Density-matrix conditions for a nine-site piece of the triangular lattice in the Hubbard model

The sites, with one orbital each, lie on a triangular grid:

   1           2
 3   4   5   6   7
   8           9

The 12 nearest-neighbour bonds are 3–4–5–6–7, 1–3, 1–4, 2–6, 2–7, 3–8, 4–8, 6–9 and 7–9. The Hamiltonian is H = −t Σ hᵢⱼ + U Σ nᵢ↑nᵢ↓, where hᵢⱼ = Σσ (c†ᵢσ cⱼσ + h.c.) hops along a bond. Here t = 1 and U = 4, so energies are in units of t.

We bound E₀, the lowest energy of this finite lattice model with eight electrons and any spin, by minimizing ⟨H⟩ under conditions that every two-electron density matrix obeys. The dual solutions are verified in interval arithmetic.

Bounds are rounded outwards (lower ones down, upper ones up). Gaps, gains and their percentages come from the printed numbers.

The one-electron levels are −2.814, −2.562, −0.529, 0 (twice), 1, 1.343, 1.562 and 2, so eight free electrons leave an open shell, with two in the two orbitals at 0. The best determinant found, with Sᶻ = 1, gives E₀ ≤ −6.256 and a Lanczos vector of spin 1 over 15,876 determinants gives E₀ ≤ −7.277, a correlation energy of 1.021.

Averaged over spin rotations and the eight permutations of the sites that preserve H, the one- and two-electron density matrices have 442 distinct entries, which fix ⟨H⟩ and are tied by ⟨Σnᵢ⟩ = 8 and ⟨c†c(Σnᵢ − 8)⟩ = 0. Condition D asks for ⟨A†A⟩ ≥ 0 for every combination A of products cc, which gives blocks of 45 singlet and 36 triplet pairs. Alone, it lets all 28 electron pairs take the ground state of two electrons with the one-body terms divided by 7. That energy is at least −0.7704 for a singlet and −0.7679 for a triplet, so E₀ ≥ 28×(−0.7704) = −21.5712. This puts 5.20 electrons in one orbital.

Q does the same for c†c†, and G for c†c less a constant, with 81 charge and 81 spin operators. T1 and T2 ask for ⟨A†A + AA†⟩ ≥ 0 with A made of ccc or of c†cc, in which three-electron terms cancel; T2 has 729 spin-½ and 324 spin-3/2 operators. Symmetry splits the blocks further.

conditions | largest block | seconds | E₀ ≥ | gap/correlation energy
DQ | 18 | 0.2 | −9.357 | 204%
DG | 27 | 0.4 | −7.907 | 62%
DQG | 27 | 0.4 | −7.847 | 56%
DQG + T1 | 70 | 1.3 | −7.569 | 29%
DQG + T2 terms within a bond | 28 | 0.5 | −7.810 | 52%
DQG + T2 terms on any two sites | 73 | 0.8 | −7.688 | 40%
DQG + T1 + T2 | 214 | 14 | −7.427 | 15%

The optima found violate the missing conditions by these lowest eigenvalues, for A with a unit vector of coefficients over distinct products of spin orbitals.

optimum | Q (singlet, triplet) | G (charge, spin) | T1 (spin ½, 3/2) | T2 (spin ½, 3/2)
D | −3.0, −3.0 | −11, −16 | −3.0, −3.0 | −16, −16
DQ | imposed | −0.46, −0.38 | −0.15, −0.066 | −0.49, −0.43
DG | −0.062, −0.0016 | imposed | −0.091, −0.029 | −0.093, −0.045
DQG | imposed | imposed | −0.049, −0.027 | −0.066, −0.047
DQG + T1 | imposed | imposed | imposed | −0.022, −0.026

A most violated T2 operator at the DQG optimum has 1%, 61% and 38% of its weight on one, two and three sites. Of the 0.420 that T1 and T2 gain together, T1 alone brings 66% and T2 within bonds 9%. Taking one block out of DQG lowers its unrounded bound by 0.360 for G's spin block, 0.226 for D's singlets, 0.088 for G's charge block, 0.060 for Q's singlets and 0.014 for D's triplets, and by under 0.001 for Q's triplets. Some of the uncertified optimal moments compare with the symmetry-averaged trial state's as follows.

moment | DQ | DQG | all five | trial state
⟨n₁⟩ | 0.908 | 0.913 | 0.911 | 0.912
⟨n₃⟩ | 0.839 | 0.832 | 0.835 | 0.833
⟨n₄⟩ | 0.857 | 0.846 | 0.838 | 0.830
⟨n₅⟩ | 0.978 | 0.991 | 1.009 | 1.027
⟨n₁↑n₁↓⟩ | 0.019 | 0.044 | 0.051 | 0.055
⟨n₃↑n₃↓⟩ | 0.023 | 0.051 | 0.068 | 0.076
⟨n₄↑n₄↓⟩ | 0.026 | 0.063 | 0.085 | 0.094
⟨n₅↑n₅↓⟩ | 0.061 | 0.105 | 0.126 | 0.148
⟨h₁₃⟩ | 0.985 | 0.896 | 0.913 | 0.939
⟨h₁₄⟩ | 0.672 | 0.690 | 0.676 | 0.662
⟨h₃₄⟩ | 0.767 | 0.794 | 0.763 | 0.756
⟨h₄₅⟩ | 1.067 | 0.974 | 1.045 | 1.099
⟨S₁·S₃⟩ | −0.484 | −0.229 | −0.249 | −0.252
⟨S₁·S₄⟩ | −0.207 | −0.129 | −0.117 | −0.092
⟨S₃·S₄⟩ | −0.205 | −0.113 | −0.079 | −0.067
⟨S₄·S₅⟩ | −0.500 | −0.230 | −0.250 | −0.249
natural occupation 3 | 1.746 | 1.569 | 1.652 | 1.745
natural occupation 4 | 1.016 | 1.040 | 1.000 | 1.000
natural occupation 5 | 1.016 | 1.040 | 1.000 | 1.000
natural occupation 6 | 0.111 | 0.181 | 0.186 | 0.178

As U varies, the first three rungs give these lower bounds.

U | best determinant | trial spin | E₀ ≤ | DQ | DG | DQG | last gap/correlation energy
−4 | −21.220 | 0 | −22.203 | −113.025 | −22.704 | −22.585 | 39%
1 | −10.233 | 1 | −10.323 | −10.682 | −10.386 | −10.378 | 61%
2 | −8.737 | 1 | −9.084 | −10.043 | −9.304 | −9.273 | 54%
4 | −6.256 | 1 | −7.277 | −9.357 | −7.907 | −7.847 | 56%
8 | −4.065 | 0 | −5.434 | −8.779 | −6.730 | −6.642 | 88%
16 | −2.866 | 0 | −4.140 | −8.373 | −6.116 | −5.875 | 136%